The three lowest ²S° levels of Fe²³⁺, by Lehmann's method

Fe²³⁺ has three electrons around a clamped point nucleus of charge Z = 26. In the continuum, H = Σᵢ(pᵢ²/2 − 26/rᵢ) + Σᵢ<ⱼ 1/rᵢⱼ hartree. The sector ²S° has spin 1/2, L = 0 and odd parity, with multiplets at E₁ ≤ E₂ ≤ …. Enclose E₁, E₂ and E₃.

Bounds and ranges are rounded outwards (lower ends down, upper ends up), with c and η rounded up. Gaps and the last table's ranges come from the printed numbers.

For a large nuclear charge Z, first-order perturbation theory gives:
order as Z → ∞ | configuration | energy | at Z = 26
1 | 2p²3p | −(11/36)Z² + 0.3340Z | −197.87
2 | 2p²4p | −(9/32)Z² + 0.2688Z | −183.14
3 | 2p²5p | −(27/100)Z² + 0.2340Z | −176.44
4 | 2p²6p | −(19/72)Z² + 0.2139Z | −172.83

Lehmann's method needs a proved count of the ²S° levels below some ρ. Bazley's inequality 1/r₁₂ ≥ P(P r₁₂ P)⁻¹P gives solvable Hamiltonians below H, where P projects on pairs from a set of hydrogenic and compact Slater-type orbitals. All omitted orbitals of each l are lowered to the first of them (marked ≥) and feel no repulsion, so the lowest state that uses one is infinitely degenerate, and caps every bound.
orbitals | states | cap (core + omitted orbitals) | E₁ ≥ | E₂ ≥ | E₃ ≥ | E₄ ≥
no repulsion | – | – | −206.556 | −190.125 | −182.52 | −178.389
2p–6p | 40 | ³Pᵉ + ≥7p at −172.091 | −198.719 | −183.874 | −177.120 | −173.505
2p–7p + 5 compact | 176 | ³Pᵉ + ≥8p at −170.164 | −198.250 | −183.418 | −176.682 | −173.069
2p–7p + 25 compact | 1448 | ³Pᵉ + ≥8p at −170.071 | −198.029 | −183.271 | −176.549 | −172.928
2p–9p, 3d + 25 compact | 2108 | ³Pᵉ + ≥10p at −168.169 | −198.029 | −183.267 | −176.548 | −172.925

From above, 500 Gaussians exp(−Σ aᵢⱼ rᵢ·rⱼ) times u·(v × w), with u, v and w linear in the rᵢ, projected on ²S°, give E₁ ≤ −198.0098053, E₂ ≤ −183.249650 and E₃ ≤ −176.528114. E₁ and E₂ are at least 14 apart; E₂ and E₃ are at least 6.7 apart; E₃ and E₄ are at least 3.6 apart. So exactly three levels lie below ρ = −172.925.

If (H − x)(H − ρ)/(H + c) is negative on a j-dimensional trial space, with H + c > 0, at least j levels lie between x and ρ. For normalized Ritz vectors ψᵢ with values Uᵢ, the inverse is needed only on Rᵢ = (H − Uᵢ)ψᵢ, and only from above (Goerisch). Split H into kinetic and potential energy, T + V. In this sector H ≥ −198.029, so a dilation gives 0.74T + V ≥ −198.029/0.74. Hence H + c ≥ 0.26(T + 40) for c = 279 ≥ 0.26 × 40 + 198.029/0.74. Heat kernels then give a matrix η ≥ ⟨Rᵢ,(T + 40)⁻¹Rⱼ⟩. As (ρ + c)/0.26 ≤ 408, level i loses about 408ηᵢᵢ/(ρ − Uᵢ) while that is well below the spacings. Otherwise a higher vector's loss can drag down the levels beneath it. The proved bounds solve the whole 3×3 problem, in ball arithmetic.
20 Gaussians (2.4 s):
  U₁ = −197.724, ‖R₁‖² = 577, η₁₁ = 0.231, proved E₁ ≥ −209.5
  U₂ = −182.873, ‖R₂‖² = 580, η₂₂ = 0.313, proved E₂ ≥ −201.4
  U₃ = −176.043, ‖R₃‖² = 583, η₃₃ = 0.378, proved E₃ ≥ −194.1
60 Gaussians (6.3 s):
  U₁ = −198.000, ‖R₁‖² = 43.7, loss ≈ 408 × 0.00746/25.1 = 0.12, proved E₁ ≥ −198.123
  U₂ = −183.239, ‖R₂‖² = 43.6, loss ≈ 408 × 0.00884/10.3 = 0.35, proved E₂ ≥ −183.592
  U₃ = −176.515, ‖R₃‖² = 52.2, loss ≈ 408 × 0.0104/3.59 = 1.2, proved E₃ ≥ −177.68
200 Gaussians (30 s):
  U₁ = −198.00972, ‖R₁‖² = 1.48, loss ≈ 408 × 8.92×10⁻⁵/25.1 = 0.0014, proved E₁ ≥ −198.01118
  U₂ = −183.24954, ‖R₂‖² = 2.18, loss ≈ 408 × 1.14×10⁻⁴/10.3 = 0.0045, proved E₂ ≥ −183.25403
  U₃ = −176.5279, ‖R₃‖² = 2.64, loss ≈ 408 × 1.53×10⁻⁴/3.60 = 0.017, proved E₃ ≥ −176.5453
500 Gaussians (210 s):
  U₁ = −198.0098053, ‖R₁‖² = 0.161, loss ≈ 408 × 4.48×10⁻⁶/25.1 = 7.3×10⁻⁵, proved E₁ ≥ −198.0098782
  U₂ = −183.249650, ‖R₂‖² = 0.173, loss ≈ 408 × 5.97×10⁻⁶/10.3 = 2.4×10⁻⁴, proved E₂ ≥ −183.249887
  U₃ = −176.528114, ‖R₃‖² = 0.181, loss ≈ 408 × 7.40×10⁻⁶/3.60 = 8.4×10⁻⁴, proved E₃ ≥ −176.528952

Lower bounds with 500 Gaussians, and gaps relative to binding energies of about 33.2, 18.5 and 11.8:
method | E₁ | E₂ | E₃
comparison Hamiltonian | −198.029 (0.058%) | −183.267 (0.094%) | −176.548 (0.17%)
Lehmann without the weight 1/(H + c) | −198.01621 (0.019%) | −183.2664 (0.091%) | −176.5784 (0.43%)
one vector, ρ = the next comparison level | −198.009915 (0.00033%) | −183.249999 (0.0019%) | −176.528952 (0.0071%)
one vector, ρ = the bound just proved for the level above | −198.009915 (0.00033%) | −183.249998 (0.0019%) | −176.528952 (0.0071%)
all three vectors together | −198.0098782 (0.00022%) | −183.249887 (0.0013%) | −176.528952 (0.0071%)
For E₁, moving ρ from −183.267 to −172.925 by including the higher vectors narrows the gap by a factor of 1.5.

Only a core of unnatural parity couples with a free electron to S°. The ²S° continuum starts at the lowest ³Pᵉ level of Fe²⁴⁺, which a separate calculation puts in [−164.773702, −164.773699]. The best enclosures follow, with each binding energy also written as 288/ν². The last two columns are the trial states', and uncertified.
i | Eᵢ | Eᵢ − E₁ | binding | ν | ⟨Σrᵢ⟩ | repulsion
1 | [−198.0098782, −198.0098053] | 0 | [33.236103, 33.236180] | [2.9436806, 2.9436841] | 0.894 | 8.408
2 | [−183.249887, −183.249650] | [14.75991, 14.76023] | [18.47594, 18.47619] | [3.948117, 3.948144] | 1.33 | 6.762
3 | [−176.528952, −176.528114] | [21.48085, 21.48177] | [11.75441, 11.75526] | [4.94971, 4.94990] | 1.88 | 5.899